A conformal image of the disc, of degree 13 and with twofold symmetry

The region is the image of |z| < 1 under f = z + z³/3 + z⁵/5 + 3z⁷/28 + z⁹/18 + z¹¹/22 + z¹³/26. Bound the lowest eigenvalue λ of the continuum −∇² with a hard wall.

Bounds are rounded outwards (lower ones down, upper ones up). Gaps and percentages come from the printed bounds.

Here f′ = 1 + z² + z⁴ + 3z⁶/4 + z⁸/2 + z¹⁰/2 + z¹²/2. As (1 − z²)f′ = 1 − z⁶/4 − z⁸/4 − z¹⁴/2 has a positive real part, f is close-to-convex and so one-to-one (Kaplan). Pulled back to the disc, with z = r exp(iθ), the problem is −∇²ψ = λ|f′|²ψ. The area is π(1 + 1/3 + 1/5 + 9/112 + 1/36 + 1/44 + 1/52) ≤ 1.68343π, so with j = 2.4048255…, Faber–Krahn gives λ ≥ j²/1.68343 ≥ 3.435. The trial state 1 − r² gives λ ≤ 1/(1/6 + 1/60 + 1/210 + 1/896 + 1/3960 + 1/6864 + 1/10920) ≤ 5.272. The torsion function solves −∇²w₁ = |f′|² term by term:

source | term of w₁ | ∫source×w₁/π
1 | (1 − r²)/4 | 0.1581892
r⁴ | (1 − r⁶)/36 | 0.0286443
r⁸ | (1 − r¹⁰)/100 | 0.0119751
9r¹²/16 | 9(1 − r¹⁴)/3136 | 0.0037105
r¹⁶/4 | (1 − r¹⁸)/1296 | 0.0010461
r²⁰/4 | (1 − r²²)/1936 | 0.0007235
r²⁴/4 | (1 − r²⁶)/2704 | 0.0005305
2r² × cos 2θ | (r² − r⁴)/6 × cos 2θ | 0.0229156
2r⁶ × cos 2θ | (r² − r⁸)/30 × cos 2θ | 0.0097567
3r¹⁰/2 × cos 2θ | 3(r² − r¹²)/280 × cos 2θ | 0.0040747
3r¹⁴/4 × cos 2θ | (r² − r¹⁶)/336 × cos 2θ | 0.0013017
r¹⁸/2 × cos 2θ | (r² − r²⁰)/792 × cos 2θ | 0.0006032
r²²/2 × cos 2θ | (r² − r²⁴)/1144 × cos 2θ | 0.0004440
2r⁴ × cos 4θ | (r⁴ − r⁶)/10 × cos 4θ | 0.0056496
3r⁸/2 × cos 4θ | (r⁴ − r¹⁰)/56 × cos 4θ | 0.0023561
r¹² × cos 4θ | (r⁴ − r¹⁴)/180 × cos 4θ | 0.0010027
3r¹⁶/4 × cos 4θ | 3(r⁴ − r¹⁸)/1232 × cos 4θ | 0.0005224
r²⁰/2 × cos 4θ | (r⁴ − r²²)/936 × cos 4θ | 0.0002562
3r⁶/2 × cos 6θ | 3(r⁶ − r⁸)/56 × cos 6θ | 0.0013284
r¹⁰ × cos 6θ | (r⁶ − r¹²)/108 × cos 6θ | 0.0005665
r¹⁴ × cos 6θ | (r⁶ − r¹⁶)/220 × cos 6θ | 0.0003941
3r¹⁸/4 × cos 6θ | 3(r⁶ − r²⁰)/1456 × cos 6θ | 0.0002177
r⁸ × cos 8θ | (r⁸ − r¹⁰)/36 × cos 8θ | 0.0003359
r¹² × cos 8θ | (r⁸ − r¹⁴)/132 × cos 8θ | 0.0002336
r¹⁶ × cos 8θ | (r⁸ − r¹⁸)/260 × cos 8θ | 0.0001720
r¹⁰ × cos 10θ | (r¹⁰ − r¹²)/44 × cos 10θ | 0.0001485
r¹⁴ × cos 10θ | (r¹⁰ − r¹⁶)/156 × cos 10θ | 0.0001087
r¹² × cos 12θ | (r¹² − r¹⁴)/52 × cos 12θ | 0.0000528

The last column adds up to m₁ ≤ 0.25727. The disc with the same torsional rigidity πm₁ has a lower level (Kohler-Jobin), so λ ≥ j²/√(8m₁) ≥ 4.0311. Iterate −∇²wₙ₊₁ = |f′|²wₙ exactly, with mₙ = ∫|f′|²wₙ/π and m₀ = area/π. Then wₙ has the energy m₂ₙ₋₁/m₂ₙ, an upper bound, and the variance m₂ₙ₋₂/m₂ₙ − (m₂ₙ₋₁/m₂ₙ)². From below, Payne–Rayner's (∫ψ)² ≥ (4π/λ)∫ψ² gives λ²ⁿ⁺¹ ≥ 4/m₂ₙ, and Temple can use λ₂ ≥ 6.87, twice Faber–Krahn's bound (Krahn–Szegő).

n | m₂ₙ₋₁ | m₂ₙ | variance | Payne–Rayner | Temple | upper | Temple's gap/upper | time so far
1 | 0.257260 | 0.0517601 | 7.82 | 4.2594 | 0.853 | 4.971 | 83% | 10 ms
2 | 0.0107707 | 0.00225970 | 0.187 | 4.4627 | 4.677 | 4.7665 | 1.9% | 60 ms
3 | 0.000475380 | 0.000100110 | 0.023 | 4.5432 | 4.737 | 4.7486 | 0.24% | 0.2 s

The best mixtures of the first two, three and four iterates put λ in [4.698, 4.755], [4.7434, 4.7454] and [4.745270, 4.745279]. Against the last upper bound, Faber–Krahn is 28% too low, and Kohler-Jobin 15%.